Bazley's bounds for two electrons on a sphere

Two electrons on the surface of a sphere in ℝ³ have H = −½(∇₁² + ∇₂²) + V, with V = 8/r along the chord r, for unit radius. For a radius of 8 bohr the energy is E/64 hartree. E is the lowest level of symmetry ¹Fᵉ, whose states are functions of r times (ζ₁z₂ − ζ₂z₁)(ζ₁² − ζ₂²), with ζ = x + iy.

Bounds are rounded outwards (lower ones down, upper ones up). Gaps and other percentages come from the printed numbers.

Write the state as f(r) times the free state with orbital momenta 1 and 3. On f, H = 7 + K + V, and means ⟨…⟩ have the weight r⁵(4 − r²)² on [0, 2]. Here Krᵏ = ¼k(k + 10) rᵏ − k(k + 4) rᵏ⁻², so Kr² = −12 + 6r² and Kr⁴ = −32r² + 14r⁴. ⟨Krᵏ⟩ = 0 and ⟨r⟩ = 320/231 give ⟨r⁻¹⟩ = 16/21, ⟨r²⟩ = 2, ⟨r³⟩ = 1280/429, ⟨r⁴⟩ = 32/7, ⟨r⁵⟩ = 1024/143, ⟨r⁶⟩ = 80/7, ⟨r⁷⟩ = 4096/221, ⟨r⁸⟩ = 640/21 and ⟨r⁹⟩ = 16384/323.

K has eigenfunctions f₀ = 1, f₁ = 1 − (1/2)r² and f₂ = 1 − (7/6)r² + (7/24)r⁴, at 0, 6 and 14, and ⟨f₁²⟩ = ⟨1 − r² + (1/4)r⁴⟩ = 1 − 2 + 8/7 = 1/7 and ⟨f₂²⟩ = ⟨1 − (7/3)r² + (35/18)r⁴ − (49/72)r⁶ + (49/576)r⁸⟩ = 1 − 14/3 + 80/9 − 70/9 + 70/27 = 1/27. If P projects on the first n, Schwarz's inequality gives Bazley's V ≥ P(PV⁻¹P)⁻¹P. K plus this smaller operator is an n × n matrix with all other levels untouched, so its levels are lower bounds. V⁻¹ = r/8 needs
⟨f₀|r|f₀⟩ = ⟨r⟩ = 320/231
⟨f₀|r|f₁⟩ = ⟨r − (1/2)r³⟩ = 320/231 − 640/429 = −320/3003
⟨f₁|r|f₁⟩ = ⟨r − r³ + (1/4)r⁵⟩ = 320/231 − 1280/429 + 256/143 = 192/1001
⟨f₀|r|f₂⟩ = ⟨r − (7/6)r³ + (7/24)r⁵⟩ = 320/231 − 4480/1287 + 896/429 = −64/9009
⟨f₁|r|f₂⟩ = ⟨r − (5/3)r³ + (7/8)r⁵ − (7/48)r⁷⟩ = 320/231 − 6400/1287 + 896/143 − 1792/663 = −3776/153153
⟨f₂|r|f₂⟩ = ⟨r − (7/3)r³ + (35/18)r⁵ − (49/72)r⁷ + (49/576)r⁹⟩ = 320/231 − 8960/1287 + 17920/1287 − 25088/1989 + 12544/2907 = 142400/2909907.
Normalized, V⁻¹ ≈ [[0.1732, −0.03524, −0.004614], [−0.03524, 0.1678, −0.04237], [−0.004614, −0.04237, 0.1652]], which is inverted before rounding.
n = 1 gives the level 8/(320/231) ≈ 5.775 < 6, so E − 7 ≥ 5.775.
For n = 2, inverting and adding K gives [[6.033, 1.267], [1.267, 12.224]], with lowest eigenvalue 9.1285 − √(3.0955² + 1.267²) ≈ 5.784 < 14, so E − 7 ≥ 5.783.
For n = 3, inverting and adding K gives [[6.076, 1.410, 0.531], [1.410, 12.698, 1.758], [0.531, 1.758, 20.520]], with lowest eigenvalue 5.786 < 24, so E − 7 ≥ 5.786.

From above, ⟨1/r − (1/2)r⟩ = 16/21 − 160/231 = 16/231 and ⟨1/r − r + (1/4)r³⟩ = 16/21 − 320/231 + 320/429 = 368/3003 give the Ritz matrix [[6.095, 1.466], [1.466, 12.862]], with lowest eigenvalue 9.4785 − √(3.3835² + 1.466²) ≈ 5.791. Here are the bounds on E − 7, with gaps relative to V's shift of this level, about 5.79.
n | lower | upper | gap
1 | 5.775 | 6.096 | 5.5%
2 | 5.7836 | 5.7913 | 0.13%
4 | 5.78712 | 5.78777 | 0.011%
8 | 5.787556 | 5.787596 | 0.00069%
16 | 5.7875883 | 5.7875903 | 3.5×10⁻⁵%
32 | 5.787590001 | 5.787590075 | 1.3×10⁻⁶%
The last step divides the gap by (3.5×10⁻⁵)/(1.3×10⁻⁶) ≈ 27 ≈ 2^4.8, and 94% of the rest is the lower bound's, measured from the middle of the final enclosure. Even functions miss the cusp f′(0)/f(0) = 8/5. Inner projections and Rayleigh–Ritz on 4 powers of r, odd ones included (10 ms), give 5.78759007052 ≤ E − 7 ≤ 5.78759007133. Altogether 12.78759007052 ≤ E ≤ 12.78759007133.